OHe⁹⁺ at a bond length of 0.4, lowest π state: bounding the mean distance from the nucleus of charge 2 from both sides by a moment bootstrap

An electron moves around two fixed nuclei on the z axis: A, of charge 8, at z = −0.2, and B, of charge 2, at z = 0.2. Its distances are a from A and b from B. E is the lowest level with angular momentum 1 about the z axis. In atomic units, without the constant Coulomb energy between A and B,
  H = −∇²/2 + V, with V = −8/a − 2/b.
Take it as known from a trial state that E ≤ −11.36079. The trial state's other means are not bounds, however. The task is to bound the mean distance from the nucleus of charge 2 in the exact state, without a basis set.

Use the prolate spheroidal coordinates λ = 5(a + b)/2 and μ = 5(a − b)/2, and let p = λ² − μ², so that λ ≥ 1, −1 ≤ μ ≤ 1 and V = 30μ/p − 50λ/p. The lowest state is unique and has no nodes beyond those that its symmetry forces, so it is χ times a function of λ and μ, where χ = x + iy. As ∇²χ = 0, ∇²(χf) = χΔf, where Δf = ∇²f + 2∇χ·∇f/χ. Then
  |∇λ|² = 25(λ² − 1)/p, |∇μ|² = 25(1 − μ²)/p, ∇λ·∇μ = 0, Δλ = 100λ/p, Δμ = −100μ/p.
The quantity to bound is the mean of O = λ/5 − μ/5. In the trial state, which comes from a large variational calculation, this mean is about 0.650 (computed).

Let ψ be the lowest state, ⟨X⟩ the mean of X with weight |ψ|², and g = ∇ ln(ψ/χ). For any function f, ⟨f(H − E)⟩ = 0, which after integrating by parts reads
  ⟨f|g|²/2 + f(V − E) − Δf/4⟩ = 0.
For any vector field Y, integrating by parts gives
  ⟨Y·g + div Y/2⟩ = 0,
where div includes the weight |χ|², so that div(h∇v) = ∇h·∇v + hΔv. Here Y and ∇f must stay bounded near the charges, have no jumps, and grow at most like a power, so that no boundary term is left. The bootstrap keeps a few of these identities, forgets that they come from a wave function, and allows any probability distribution of the configuration and of g that satisfies them. The bound is the most extreme mean of any allowed distribution. An identity that this distribution already satisfies can't improve it alone. One that it violates may not either, if other distributions tie with it. To prove a bound, add the identities with multipliers, so that f and Y become sums. Completing the square in g gives
  ⟨f(V − E) − Δf/4 + div Y/2 − |Y|²/(2f)⟩ ≤ 0, provided that f ≥ 0.
As f ≥ 0, this stays true with E raised to −11.36079. Call the function in these brackets U. Then if O + U ≥ C everywhere, ⟨O⟩ ≥ C, and if O − U ≤ C everywhere, ⟨O⟩ ≤ C. “Proved” means that this was verified rigorously for all configurations by Bernstein subdivision. Proved bounds are rounded outwards. Limits are for ε → 0⁺, and a vanishing probability can still add to a mean that is large there. The distributions are rounded, so they meet even the kept identities only to within about 3% of their terms.

Each round scans a list of 26 simple identities for single additions, taking each f with its matching Y. It also looks for groups, by adding all the identities up to some degree and, if they gain, dropping the least useful in turn. It sets aside additions that gain too little, are numerically doubtful, or would bring more than 6 new identities or 14 in all. Of the rest it keeps the one with the largest estimate of ln(old gap/new gap)/(n + 1), even if another has a better bound. Here n is the number of identities added, and the gap is to the trial state's mean of O. Any other additions shown are picked afterwards, and only if their bounds are worse and don't nearly tie. The tests on the distributions also come afterwards, and play no part in the choice.

First the lower bound. Start with (1) and (2):
  (1) f = 1: ⟨|g|²⟩/2 + 30⟨μ/p⟩ − 50⟨λ/p⟩ − E = 0.
  (2) Y = ∇λ: ⟨∇λ·g⟩ + 50⟨λ/p⟩ = 0.
With f = 0.012 and Y = 0.02∇λ, ⟨O⟩ ≥ 0.27 is proved.

Round 1. Some of the candidate identities:
  (3) Y = λμ∇μ: ⟨λμ∇μ·g⟩ + 25⟨λ/p⟩/2 − 125⟨λμ²/p⟩/2 = 0.
  (4) Y = ∇μ: ⟨∇μ·g⟩ − 50⟨μ/p⟩ = 0.
  (5) Y = μ∇μ: ⟨μ∇μ·g⟩ + 25⟨1/p⟩/2 − 125⟨μ²/p⟩/2 = 0.
  (6) f = μ: ⟨μ|g|²⟩/2 + 25⟨μ/p⟩ − 50⟨λμ/p⟩ + 30⟨μ²/p⟩ − E⟨μ⟩ = 0.
  (7) Y = μ∇λ: ⟨μ∇λ·g⟩ + 50⟨λμ/p⟩ = 0.
Adding identities to those kept so far would give (computed):
  (3): ⟨O⟩ ≥ 0.43
  (4): ⟨O⟩ ≥ 0.31
  (5): ⟨O⟩ ≥ 0.45
  (6) and (7): ⟨O⟩ ≥ 0.39
Keep (5). With f = 0.031 and Y = 0.04∇λ − 0.012μ∇μ, ⟨O⟩ ≥ 0.452 is proved.
The allowed distribution with the smallest ⟨O⟩ is about this one (computed), which no wave function has:
  probability 0.39 at λ = 2.47, μ = 0.32 (0.43 from B), with g = −1.29∇λ + 0.12∇μ
  probability 0.36 at λ = 1.82, μ = −0.54 (0.26 from A), with g = −1.29∇λ − 0.21∇μ
  probability 0.25 at λ = 1.86, μ = −0.47 (0.28 from A), with g = −1.29∇λ − 0.18∇μ

Round 2. Some of the candidate identities, tested on this distribution with E = −11.36079:
  (8) Y = λ∇μ: ⟨λ∇μ·g⟩ − 50⟨λμ/p⟩ = 0.
    Here the left side is −0.88 + 6.66 ≈ 5.78.
  (4) as above.
    Here the left side is −0.54 + 3.99 ≈ 3.45.
  (9) f = λ: ⟨λ|g|²⟩/2 − 25⟨λ/p⟩ − 50⟨λ²/p⟩ + 30⟨λμ/p⟩ − E⟨λ⟩ = 0.
    Here the left side is 35.0 − 13.0 − 52.9 − 4.0 + 23.7 ≈ −11.2.
  (10) Y = λ∇λ: ⟨λ∇λ·g⟩ + 125⟨λ²/p⟩/2 − 25⟨1/p⟩/2 = 0.
    Here the left side is −54.0 + 66.2 − 3.3 ≈ 8.9.
  (7) as above.
    Here the left side is 4.25 − 6.66 ≈ −2.41.
  (6) as above.
    Here the left side is −2.78 − 2.00 + 6.66 + 1.75 − 2.13 ≈ 1.50.
Adding identities to those kept so far would give (computed):
  (8): ⟨O⟩ ≥ 0.470
  (4): ⟨O⟩ ≥ 0.497
  (4), (7), (9) and (10): ⟨O⟩ ≥ 0.573
  (6) and (7): ⟨O⟩ ≥ 0.463
Keep (4), (7), (9) and (10). Leaving one of them out would give, for example (computed):
  (4), (9) and (10) alone: ⟨O⟩ ≥ 0.548
  (4), (7) and (9) alone: ⟨O⟩ ≥ 0.513
With f = 0.197 + 0.014λ and Y = (0.187 + 0.02λ − 0.008μ)∇λ + (0.12 − 0.03μ)∇μ, ⟨O⟩ ≥ 0.569 is proved.
The allowed distribution with the smallest ⟨O⟩ is about this one (computed), which no wave function has:
  probability 0.75 at λ = 2.22, μ = −0.31 (0.38 from A), with g = −1.03∇λ − 0.567∇μ
  probability 0.14 at λ = 2.77, μ = 1 (on the axis, 0.35 from B), with g = −0.994∇λ − 0.382∇μ
  probability 0.11 at λ = 3.2, μ = −1 (on the axis, 0.44 from A), with g = −1.07∇λ − 0.62∇μ
  probability 0.25ε at λ = 1/ε + 1, μ = 0 (far away, in the midplane), with g = −1.43∇λ

Round 3. Some of the candidate identities, tested on this distribution with E = −11.36079:
  (11) Y = μ²∇μ: ⟨μ²∇μ·g⟩ + 25⟨μ/p⟩ − 75⟨μ³/p⟩ = 0.
    Here the left side is −0.191 − 0.976 − 0.334 ≈ −1.501.
  (12) f = λ²: ⟨λ²|g|²⟩/2 + 25⟨1/p⟩/2 − 125⟨λ²/p⟩/2 − 50⟨λ³/p⟩ + 30⟨λ²μ/p⟩ − E⟨λ²⟩ = 0.
    Here the left side tends to +∞.
  (13) Y = λ²∇λ: ⟨λ²∇λ·g⟩ + 75⟨λ³/p⟩ − 25⟨λ/p⟩ = 0.
    Here the left side tends to −∞.
  (3) as above.
    Here the left side is 1.37 + 5.51 − 8.08 ≈ −1.20.
Adding identities to those kept so far would give (computed):
  (11): ⟨O⟩ ≥ 0.575
  (12) and (13): ⟨O⟩ ≥ 0.608
  (3): ⟨O⟩ ≥ 0.575
Keep (12) and (13). Leaving one of them out would give, for example (computed):
  (12) alone: ⟨O⟩ ≥ 0.607
With f = 0.3638 − 0.017λ + 0.0006λ² and Y = (0.311 + 0.00008λ − 0.017μ − 0.0005λ²)∇λ + (0.18 − 0.044μ)∇μ, ⟨O⟩ ≥ 0.607 is proved.
The allowed distribution with the smallest ⟨O⟩ is about this one (computed), which no wave function has:
  probability 0.42 at λ = 2.53, μ = −0.2 (0.47 from A), with g = −0.959∇λ − 0.582∇μ
  probability 0.21 at λ = 4.68, μ = −0.76 (0.78 from A), with g = −1.05∇λ − 0.718∇μ
  probability 0.2 at λ = 1.58, μ = −0.46 (0.22 from A), with g = −0.939∇λ − 0.592∇μ
  probability 0.17 at λ = 2.96, μ = 1 (on the axis, 0.39 from B), with g = −0.909∇λ − 0.427∇μ

Round 4. Some of the candidate identities, tested on this distribution with E = −11.36079:
  (8) as above.
    Here the left side is −4.30 + 3.36 ≈ −0.94.
  (3) as above.
    Here the left side is 1.47 + 5.20 − 7.96 ≈ −1.29.
  (14) f = μ²: ⟨μ²|g|²⟩/2 − 25⟨1/p⟩/2 + 125⟨μ²/p⟩/2 − 50⟨λμ²/p⟩ + 30⟨μ³/p⟩ − E⟨μ²⟩ = 0.
    Here the left side is 3.95 − 2.32 + 3.05 − 6.37 + 0.26 + 3.98 ≈ 2.55.
  (15) Y = μ²∇λ: ⟨μ²∇λ·g⟩ + 50⟨λμ²/p⟩ = 0.
    Here the left side is −7.98 + 6.37 ≈ −1.61.
Adding identities to those kept so far would give (computed):
  (8): ⟨O⟩ ≥ 0.626
  (3): ⟨O⟩ ≥ 0.611
  (14) and (15): ⟨O⟩ ≥ 0.620
Keep (8). With f = 0.4303 − 0.0636λ + 0.0024λ² and Y = (0.35 − 0.04λ − 0.0058μ + 0.001λ²)∇λ + (0.26 − 0.043λ − 0.0355μ)∇μ, ⟨O⟩ ≥ 0.624 is proved.

Now the upper bound. Start with (1) and (2).
No bound is found with these alone, so the search first adds (5), (8), (9) and (10).
With f = 0.034 + 0.047λ and Y = (0.0581 + 0.035λ)∇λ + (0.046λ − 0.0154μ)∇μ, ⟨O⟩ ≤ 0.688 is proved.
The allowed distribution with the largest ⟨O⟩ is about this one (computed), which no wave function has:
  probability 0.831 at λ = 2.49, μ = −0.39 (0.42 from A), with g = −0.962∇λ − 0.798∇μ
  probability 0.1 at λ = 8.7, μ = −1 (on the axis, 1.5 from A), with g = −0.819∇λ − 0.938∇μ
  probability 0.059 at λ = 2, μ = 1 (on the axis, 0.20 from B), with g = −∇λ − 0.598∇μ
  probability 0.01 at λ = 1, μ = −0.72 (between A and B, 0.056 from A), with g = −1.15∇λ − 0.705∇μ

Round 1. Some of the candidate identities, tested on this distribution with E = −11.36079:
  (12) as above.
    Here the left side is 123 + 2 − 66 − 159 − 11 + 147 ≈ 36.
  (13) as above.
    Here the left side is −267 + 239 − 10 ≈ −38.
  (16) Y = λ²∇μ: ⟨λ²∇μ·g⟩ − 50⟨λ²μ/p⟩ = 0.
    Here the left side is −14.6 + 18.5 ≈ 3.9.
  (6) as above.
    Here the left side is −3.73 − 1.26 + 6.03 + 1.58 − 4.23 ≈ −1.61.
  (7) as above.
    Here the left side is 7.27 − 6.03 ≈ 1.24.
  (4) as above.
    Here the left side is −2.50 + 2.51 ≈ 0.01.
Adding identities to those kept so far would give (computed):
  (12) and (13): ⟨O⟩ ≤ 0.685
  (16): ⟨O⟩ ≤ 0.681
  (6) and (7): ⟨O⟩ ≤ 0.668
  (4): no gain (meaning under about 1% of what is left to gain)
Keep (6) and (7). Leaving one of them out would give, for example (computed):
  (7) alone: ⟨O⟩ ≤ 0.680
  (6) alone: ⟨O⟩ ≤ 0.675
With f = 0.0464 + 0.04656λ − 0.06μ and Y = (0.07 + 0.035λ − 0.047μ)∇λ + (0.038λ − 0.051μ)∇μ, ⟨O⟩ ≤ 0.6686 is proved.
The allowed distribution with the largest ⟨O⟩ is about this one (computed), which no wave function has:
  probability 0.9 at λ = 2.52, μ = −0.4 (0.42 from A), with g = −0.943∇λ − 0.619∇μ
  probability 0.1 at λ = 2.22, μ = 0.94 (0.26 from B), with g = −1.11∇λ − 0.39∇μ
  probability 0.58ε at λ = 1/ε + 1, μ = 1 (far away, on the axis, on the side of B), with g = −0.752∇λ − 0.816∇μ

Round 2. Some of the candidate identities, tested on this distribution with E = −11.36079:
  (12) as above.
    Here the left side tends to +∞.
  (17) f = λμ: ⟨λμ|g|²⟩/2 + 30⟨λμ²/p⟩ − 50⟨λ²μ/p⟩ − E⟨λμ⟩ = 0.
    Here the left side is −2.1 + 3.2 + 12.7 − 1.3 ≈ 12.5.
  (18) Y = λμ∇λ: ⟨λμ∇λ·g⟩ + 125⟨λ²μ/p⟩/2 − 25⟨μ/p⟩/2 = 0.
    Here the left side is 2.0 − 15.9 + 0.4 ≈ −13.5.
  (15) as above.
    Here the left side is −5.32 + 5.36 ≈ 0.04.
  (4) as above.
    Here the left side is −1.92 + 1.75 ≈ −0.17.
  (13) as above.
    Here the left side tends to −∞.
Adding identities to those kept so far would give (computed):
  (17) and (18): ⟨O⟩ ≤ 0.6667
  (15): no gain
  (18): no gain
  (4): ⟨O⟩ ≤ 0.6655
  (12) and (13): ⟨O⟩ ≤ 0.6581
Keep (12) and (13). Leaving one of them out would give, for example (computed):
  (12) alone: ⟨O⟩ ≤ 0.6596
With f = 0.0477 + 0.03685λ − 0.058μ + 0.0014λ² and Y = (0.0636 + 0.0287λ − 0.044μ + 0.0012λ²)∇λ + (0.035λ − 0.0487μ)∇μ, ⟨O⟩ ≤ 0.6584 is proved.
The allowed distribution with the largest ⟨O⟩ is about this one (computed), which no wave function has:
  probability 0.525 at λ = 2.07, μ = −0.28 (0.36 from A), with g = −0.961∇λ − 0.589∇μ
  probability 0.3 at λ = 4.22, μ = −0.46 (0.75 from A), with g = −0.888∇λ − 0.668∇μ
  probability 0.061 at λ = 4.8, μ = 1 (on the axis, 0.76 from B), with g = −0.93∇λ − 0.6∇μ
  probability 0.058 at λ = 5, μ = −1 (on the axis, 0.80 from A), with g = −0.865∇λ − 0.688∇μ
  probability 0.053 at λ = 1.82, μ = 0.79 (0.21 from B), with g = −1.16∇λ − 0.34∇μ
  probability 0.003 at λ = 1.1, μ = −1 (on the axis, 0.020 from A), with g = −0.951∇λ − 0.589∇μ

Round 3. Some of the candidate identities, tested on this distribution with E = −11.36079:
  (14) as above.
    Here the left side is 2.74 − 2.26 + 2.82 − 4.95 − 0.26 + 2.95 ≈ 1.04.
  (15) as above.
    Here the left side is −5.69 + 4.95 ≈ −0.74.
  (17) as above.
    Here the left side is −7.1 + 3.0 + 12.6 − 9.2 ≈ −0.7.
  (18) as above.
    Here the left side is 15.7 − 15.7 + 0.5 ≈ 0.5.
  (16) as above.
    Here the left side is −11.5 + 12.6 ≈ 1.1.
  (4) as above.
    Here the left side is −1.98 + 2.06 ≈ 0.08.
  (19) Y = λ²μ∇λ: ⟨λ²μ∇λ·g⟩ + 75⟨λ³μ/p⟩ − 25⟨λμ/p⟩ = 0.
    Here the left side is 59.2 − 61.5 + 2.3 ≈ 0.0.
Adding identities to those kept so far would give (computed):
  (14) and (15): ⟨O⟩ ≤ 0.6575
  (16), (17) and (18): ⟨O⟩ ≤ 0.6544
  (4): ⟨O⟩ ≤ 0.6575
  (19): no gain
Keep (16), (17) and (18). Leaving one of them out would give, for example (computed):
  (17) and (18) alone: ⟨O⟩ ≤ 0.6578
  (16) and (17) alone: ⟨O⟩ ≤ 0.6567
With f = 0.0363 + 0.011λ − 0.034μ + 0.00562λ² − 0.0039λμ and Y = (0.04075 + 0.0077λ − 0.03μ + 0.0053λ² − 0.0034λμ)∇λ + (0.0144λ − 0.03375μ + 0.0045λ²)∇μ, ⟨O⟩ ≤ 0.6546 is proved.

Round 4. Some of the candidate identities:
  (20) Y = λ²μ∇μ: ⟨λ²μ∇μ·g⟩ + 25⟨λ²/p⟩/2 − 125⟨λ²μ²/p⟩/2 = 0.
Adding identities to those kept so far would give (computed):
  (11): ⟨O⟩ ≤ 0.6542
  (4): ⟨O⟩ ≤ 0.6541
  (20): ⟨O⟩ ≤ 0.6531
  (15): ⟨O⟩ ≤ 0.6538
Keep (20). With f = 0.02333 + 0.00562λ − 0.0225μ + 0.00653λ² − 0.0094λμ and Y = (0.027465 + 0.0032λ − 0.019μ + 0.0062λ² − 0.0087λμ)∇λ + (0.01λ − 0.02747μ + 0.004λ² − 0.0009λ²μ)∇μ, ⟨O⟩ ≤ 0.6532 is proved.

Together, 0.624 ≤ ⟨O⟩ ≤ 0.6532.